The equation of state of the attractive Hubbard model on a chain with triangles, four-rings and three sites per cell

Spin-½ electrons move on an infinite one-dimensional lattice with sites A, B and C in each cell. Each cell's bonds, with the far end's cell offset in brackets, are of three types:
  α: A–B
  β: A–C, B–C
  γ: A–A(1), B–B(1)
Coordination numbers are 4 for A and B, and 2 for C.

  H = −Σ_bonds t T_ij + Σ_sites U d_i,

with T_ij = Σ_σ (c†_iσ c_jσ + h.c.), n_i = n_i↑ + n_i↓ and d_i = n_i↑ n_i↓. Here t = 1 and U = −6. Let e(n) be the ground-state energy per site at n electrons per site. What do bounds on it prove about the chemical potential, the charge gap at n = 2/3 and phase separation?

Bounds are rounded outwards (lower ones down, upper ones up), the lines' intercepts down and trial values Φ up. Percentages come from the printed numbers.

Lower bounds come from Anderson's argument. In a symmetry-averaged state equivalent terms have equal means, so one cell of H − μ Σ n_i has the same mean as any cluster operator h with the same total coefficient for each type of term. That mean is at least the lowest level of h over all particle numbers. The equivalent sites are A ~ B. The coefficients are optimized on the sites A0 B0 C0 A1, and then on A0 B0 C0 A1 B1 C1 A2 B2, there with T_ij and S_i·S_j allowed on further pairs (S_i the spin at i), in 7 s a point. Sites are named by position, so B1 is site B of cell 1. Upper bounds are from matrix-product states of bond dimension up to 56. The gap between the two is given relative to the energy that the upper bound gains over uncorrelated sites, filled at random so as to minimize just the on-site terms.

At n = 2/3, with sites numbered from 1 as listed, the coefficients on four sites, at μ = −3.37, round to
  h = −T_12 − 1.51 T_13 − 0.49 T_23 − 2 T_14 − 10.04 d_1 + 0.27 d_2 − 2.23 d_4 − 6 d_3 + 5.53 n_1 − 0.14 n_2 + 1.35 n_4 + 3.37 n_3.
With 0, 1, 2, … electrons the lowest levels are about 0.00, −0.60, −2.173, −2.177, −2.184, −1.46, −1.25, 1.65, 2.22. The proved minimum gives e ≥ [−2.1839 − 3.37 × 2]/3 ≥ −2.975. A separate certificate, not shown, has less rounded coefficients, and its own minimum over all particle numbers gives −2.973.

The table's other lower bounds, including all those on 8 sites, come from separate certificates that are not shown. Unless stated otherwise, what follows uses the better lower bound in each row. Each certificate holds at every density, as a line of slope μ below e(n).
n | lower bound, 4 sites | lower bound, 8 sites | upper bound | uncorrelated sites | gap | the better bound's line
1/6 | −0.808 | −0.748 | −0.715 | −0.500 | 15% | −0.001 − 4.483n
1/3 | −1.615 | −1.431 | −1.384 | −1.000 | 12% | −0.177 − 3.764n
2/3 | −2.973 | −2.627 | −2.578 | −2.000 | 8.5% | −0.333 − 3.442n
1 | −3.998 | −3.661 | −3.588 | −3.000 | 12% | −0.863 − 2.798n
4/3 | −4.896 | −4.570 | −4.488 | −4.000 | 17% | −1.122 − 2.586n
5/3 | −5.512 | −5.360 | −5.304 | −5.000 | 18% | −1.717 − 2.186n
11/6 | −5.756 | −5.700 | −5.668 | −5.500 | 19% | −2.389 − 1.806n
Exactly, e(0) = 0 and e(2) = −6.

Since e is convex, its slopes on either side of n lie between those of any chords to a lower and a higher density. The best chords give:
  n = 1/6: μ ≥ (−0.748 − 0)/(1/6) ≥ −4.49 and μ ≤ (−1.384 + 0.748)/(1/6) ≤ −3.81
  n = 1/3: μ ≥ (−1.431 − 0)/(1/3) ≥ −4.30 and μ ≤ (−2.578 + 1.431)/(1/3) ≤ −3.44
  n = 2/3: μ ≥ (−2.627 + 1.384)/(1/3) ≥ −3.73 and μ ≤ (−3.588 + 2.627)/(1/3) ≤ −2.88
  n = 1: μ ≥ (−3.661 + 2.578)/(1/3) ≥ −3.25 and μ ≤ (−4.488 + 3.661)/(1/3) ≤ −2.48
  n = 4/3: μ ≥ (−4.570 + 3.588)/(1/3) ≥ −2.95 and μ ≤ (−5.304 + 4.570)/(1/3) ≤ −2.20
  n = 5/3: μ ≥ (−5.360 + 4.488)/(1/3) ≥ −2.62 and μ ≤ (−6 + 5.360)/(1/3) ≤ −1.92
  n = 11/6: μ ≥ (−5.700 + 5.304)/(1/6) ≥ −2.38 and μ ≤ (−6 + 5.700)/(1/6) ≤ −1.80
The charge gap at n = 2/3, the jump of the slope, is at most −2.88 + 3.73 = 0.85. Chords cannot show that it is positive.

If two densities coexist, e is linear between them. That rules out these pairs, and any that enclose them:
  1/6 and 2/3: mixed with weights 2/3 and 1/3, they have energy at least −1.375, but e(1/3) ≤ −1.384;
  1/3 and 1: mixed with weights 1/2 and 1/2, they have energy at least −2.546, but e(2/3) ≤ −2.578;
  2/3 and 5/3: mixed with weights 2/3 and 1/3, they have energy at least −3.538, but e(1) ≤ −3.588;
  1 and 11/6: mixed with weights 1/5 and 4/5, they have energy at least −5.293, but e(5/3) ≤ −5.304;
  4/3 and 2: mixed with weights 1/4 and 3/4, they have energy at least −5.643, but e(11/6) ≤ −5.668.

At a given μ the density minimizes e − μn. A line a + sn and a trial value Φ of e − μn then require a + (s − μ)n ≤ Φ.
  At μ = −3.9 the state with n = 1/3 reaches −0.084, so n ≥ (−0.084 + 0.001)/(−4.483 + 3.9) ≥ 0.14 and n ≤ (−0.084 + 0.333)/(−3.442 + 3.9) ≤ 0.55.
  At μ = −3.4 the state with n = 2/3 reaches −0.311, so n ≥ (−0.311 + 0.177)/(−3.764 + 3.4) ≥ 0.36 and n ≤ (−0.311 + 0.863)/(−2.798 + 3.4) ≤ 0.92.
  At μ = −2.9 the state with n = 1 reaches −0.688, so n ≥ (−0.688 + 0.333)/(−3.442 + 2.9) ≥ 0.65 and n ≤ (−0.688 + 1.122)/(−2.586 + 2.9) ≤ 1.39.
  At μ = −2.3 the state with n = 5/3 reaches −1.470, so n ≥ (−1.470 + 0.863)/(−2.798 + 2.3) ≥ 1.21 and n ≤ (−1.470 + 2.389)/(−1.806 + 2.3) ≤ 1.87.